Lower bounds from spin-reflection positivity for a cube in the Hubbard model

The eight sites have one orbital each, and the 12 bonds are 1–2–3–4, 5–6–7–8, 1–4, 1–5, 2–6, 3–7, 4–8 and 5–8. The Hamiltonian is H = −t Σ hᵢⱼ + U Σ nᵢ↑nᵢ↓, where hᵢⱼ = Σσ (c†ᵢσ cⱼσ + h.c.) hops along a bond. Here t = 1 and U = 6, so energies are in units of t.

E(M) is the lowest energy of this finite lattice model with eight electrons and Sᶻ = M, that is, with total spin at least M. We certify these energies and the spin gap.

Bounds are rounded outwards (lower ones down, upper ones up), unless marked ≈. Differences and percentages come from the printed numbers.

Sites 1, 3, 6 and 8 form one sublattice, against four in the other, and we start from half the difference, M = 0. Exchange particles and holes for the down spins, with a sign on one sublattice. A state becomes a 70×70 matrix W, indexed by the occupations a of four up electrons and b of four down holes. H acts as L(W) = TW + WT + D∘W, where T is the spinless hopping, ∘ multiplies entries, and D(a, b) = 24 − 6a·b. The cross term is minus a Gram matrix.

Replacing a Hermitian W by |W| can't raise that term and changes no other, so some lowest state has W₀ ⪰ 0 (Lieb). If W ≻ 0 and L(W) ⪰ eW, then E(0) tr(W₀W) = tr(W₀L(W)) ≥ e tr(W₀W). This matrix form of Barta's bound needs only 70×70 factorizations for 4,900 amplitudes. The one-electron levels are ±3 and ±1 (three times). W = 1 has L(W) = 2T, so the lowest four give e ≈ 2×(−6.000) = −12.000. The best determinant found gives −3.64063 and a converged Lanczos vector −4.39370. Errors below are measured from the latter, as shares of the correlation energy between the two, 0.75307.

The matrix exp(−βT) is a projected spin-density-wave state, and multiplying its entries by exp(−gD), a Gutzwiller factor, keeps it positive. With tr W² = 1 and δ = 10⁻⁷ added to the diagonal, the largest e and the Rayleigh quotient bracket E(0) (a dash is below −100):

β | g = 0 | g = 0.05 | g = 0.1 | g = 0.2 | g = 0.3
0.15 | [−7.8, −3.0] | [−8.7, −2.4] | [−9.4, −1.9] | [−10.5, −1.1] | [−11.2, −0.6]
0.3 | [−8.0, −3.96] | [−6.4, −3.70] | [−7.5, −3.1] | [−9.1, −2.0] | [−10.3, −1.2]
0.4 | [−22, −3.91] | [−5.6, −4.04] | [−6.5, −3.68] | [−8.4, −2.5] | [−9.8, −1.5]
0.7 | [–, −2.8] | [−18, −3.95] | [−5.5, −4.24] | [−6.8, −3.40] | [−8.6, −2.1]
1.5 | [–, −0.6] | [−40, −2.5] | [−16, −3.63] | [−9.5, −3.90] | [−9.1, −2.8]
3 | [–, 0.0] | [−61, −1.9] | [−33, −3.1] | [−31, −3.80] | [−28, −2.9]

The best lower bound here, at β = 0.7 and g = 0.1, errs by 147%, and the best upper bound, at the same point, by 20%. Lanczos vectors grown from W = 1 needn't be positive, so δ is tuned for their lower bounds.

steps | least eigenvalue of W | δ | E(0) ≥ | error | E(0) ≤ | error
4 | −0.005 | 0.1 | −6.18 | 237% | −4.044 | 46%
8 | 0.004 | 0.03 | −5.31 | 122% | −4.347 | 6.2%
12 | 0.01 | 0.01 | −4.68 | 38% | −4.3925 | 0.16%
16 | 0.01 | 0.001 | −4.433 | 5.2% | −4.39367 | 0.0040%

After 37 Lanczos steps, W's eigenvalues begin 0.641, 0.449, 0.187, 0.187 and 0.187. With δ = 10⁻⁷ it proves −4.39371 ≤ E(0) ≤ −4.39370, in 0.02 s. Other sectors go the same way.

M | size of W | free electrons | E(M) ≥ | E(M) ≤ | E(M) − E(M − 1)
0 | 70 | −12.000 | −4.3938 | −4.3937 | –
1 | 56 | −10.000 | −3.9929 | −3.9928 | [0.4008, 0.4010]
2 | 28 | −8.000 | −3.2761 | −3.2760 | [0.7167, 0.7169]
3 | 8 | −6.000 | −2.1077 | −2.1076 | [1.1683, 1.1685]
4 | 1 | 0.000 | 0.0000 | 0.0000 | [2.1076, 2.1077]

So the ground state is a singlet, and the lowest state of higher spin is 0.4008 to 0.4010 above it, against 2.000 for free electrons.